Is there a gap in a qubit chain with the moves 1001 ↔ 1100 and 1101 ↔ 1110?

Each site of an infinite chain has the states |0⟩, |1⟩, and H = Σhᵢ, where hᵢ acts on 4 consecutive sites as P₁ + P₂ + (1/2)P₃, with orthogonal projectors on
P₁: 2|1001⟩ − |1100⟩
P₂: 2|1101⟩ − |1110⟩
P₃: the span of |0100⟩, |0110⟩, |0111⟩
Bound Δ, the infimum of the positive spectrum over all finite defects and domain walls between zero-energy states.

All bounds are rounded outwards (lower ones down, upper ones up). The percentage width comes from the printed bounds, as does the percentage after “at least”, which is rounded down.

The moves conserve the count N(1). Up to period 3, the repeating patterns on which no term acts are 0, 1 and 01.

Upper bounds. H maps a finite defect in such patterns only to other shapes and positions of it, and any positive level among these is at least Δ (z is the Bloch phase per step, tried at ±1). A search of hundreds of defects for low levels gave these examples:
- …111 0 111… only hops, in steps of 1. On it 10H = 15 − 4z − 4z⁻¹. At z = 1 this is 7/10.
- …000 11 000… and …000 1001 000… form a closed class, which stays in place. On it 10H = [[7,−4], [−4,18]]. Here the lowest level is (25 − √185)/20 ≤ 0.5700.
- …000 111… cannot move. On it H = 1/2.
- …111 000011 1010… reaches more than 1000 shapes. Keeping 3, 10, 40, 200, 1000 of them, always adding the narrowest neighbour (widths up to 7, 7, 7, 8, 11), and minimizing ⟨H²⟩/⟨H⟩, which ignores zero modes, gives Δ ≤ 1.91, 0.311, 0.1242, 0.11987, 0.11961.

On 5 sites, h₁+h₂ splits the strings on which it acts into connected classes:
00100 (and 7 more with this spectrum): 1/2
01001 01100 (and 1 more with this spectrum): [[13,−4], [−4,7]]/10, eigenvalues 1/2, 3/2
10010 11000: [[4,−2], [−2,1]]/5, eigenvalues 0, 1
10011 11001 11010 11100: [[4,−2,0,0], [−2,5,0,−2], [0,0,4,−2], [0,−2,−2,2]]/5, characteristic polynomial x(x − 1)(5x² − 10x + 4), eigenvalues 0, (5 − √5)/5, 1, (5 + √5)/5
11011 11101 11110: [[4,−2,0], [−2,5,−2], [0,−2,1]]/5, eigenvalues 0, 3/5, 7/5

On 7 sites, h₁+h₂+h₃+h₄ has these lowest classes:
0000100 (and 26 more with this spectrum): 1/2
0001001 0001100 (and 6 more with this spectrum): [[13,−4], [−4,7]]/10, eigenvalues 1/2, 3/2
0010011 0011001 0011010 0011100 (and 1 more with this spectrum): [[13,−4,0,0], [−4,15,0,−4], [0,0,13,−4], [0,−4,−4,9]]/10, characteristic polynomial (2x − 1)(2x − 3)(20x² − 60x + 41), eigenvalues 1/2, (15 − 2√5)/10, 3/2, (15 + 2√5)/10
1001000 1100000: [[13,−4], [−4,2]]/10, characteristic polynomial 10x² − 15x + 1, eigenvalues (15 − √185)/20, (15 + √185)/20
1001001 1001100 1100001 1100100 1101000 1110000: [[21,−4,−4,0,0,0], [−4,15,0,−4,0,0], [−4,0,2,0,0,0], [0,−4,0,15,0,−4], [0,0,0,0,13,−4], [0,0,0,−4,−4,4]]/10, eigenvalues 0.112, 0.136, 1.07, 1.44, …
the 11 strings connected to 1001101: eigenvalues 0.0725, 0.115, 0.591, 0.918, …
the 11 strings connected to 1001111: eigenvalues 0.0181, 0.418, 0.679, 0.824, …
1101111 1110111 1111011 1111101 1111110: [[13,−4,0,0,0], [−4,15,−4,0,0], [0,−4,10,−4,0], [0,0,−4,10,−4], [0,0,0,−4,2]]/10, characteristic polynomial 2500x⁵ − 12500x⁴ + 22175x³ − 16425x² + 4249x − 15, eigenvalues 0.00358, 0.580, 1.04, 1.43, …

Lower bounds. Let εₘ be the least nonzero level of m consecutive terms with open ends. Terms more than 3 apart commute, so their products are ≥ 0, and ‖h‖ ≤ 1. Squaring the block and adding its translates, as Knabe did, then gives Δ ≥ (mεₘ − 3²)/(m − 3), which no length below makes positive. More flexibly, a semidefinite program makes Σᵢⱼhᵢhⱼ/(m − |i − j|) − γΣhᵢ/m + Y⊗1 − 1⊗Y ≥ 0 on the block, where Y acts on the excited states of m − 1 terms, within each class of strings that they connect. Over all translates Y cancels and only distant products are missing, so H² ≥ γH and Δ ≥ γ.
m | largest matrix | εₘ ≥ | in the class of | unknowns in Y | γ | seconds
4 | 11 | 0.00357 | 1101111 | 96 | 0.0154 | 0.2
5 | 22 | 0.00360 | 11011111 | 304 | 0.106 | 0.5
6 | 39 | 0.00360 | 110111111 | 992 | 0.1183 | 2
7 | 77 | 0.00360 | 1101111111 | 3286 | 0.11940 | 11
8 | 137 | 0.00360 | 11011111111 | – | not run | 0.1
9 | 270 | 0.00360 | 110111111111 | – | not run | 0.4

What mattered at m = 6. Each version of that inequality is limited by a worst block state (uncertified), whose products at distance 0, 1, … add up to about the best γ, in units of its energy. With Y = 0 it has 55, <1, 20, 25, ≈0, ≈0% of its energy on successive terms, whereas Y forces equal shares.
version | % of its energy in the leading parts of h | products by distance | γ
Y = 0 | P₁: 80, P₃: 20, the rest: <1 | 0.898, 0.291, −0.588, −1.258, ≈0, ≈0 | none
no products beyond distance 3 | P₂: 54, P₁: 27, P₃: 19 | 0.9056, 0.0815, −0.4103, −0.5217 | 0.0550
full | P₂: 53, P₁: 27, P₃: 20 | 0.900, 0.097, −0.402, −0.519, 0.036, 0.007 | 0.1183

So 0.11940 ≤ Δ ≤ 0.11961, a width of 0.18% of the upper bound. The level ε₉ ≤ 0.00361, with ≈0, ≈0, ≈0, ≈0, <1, 3, 38, 13, 46% of its energy on successive terms, lies at least 96% below Δ: the ends put it inside the bulk gap.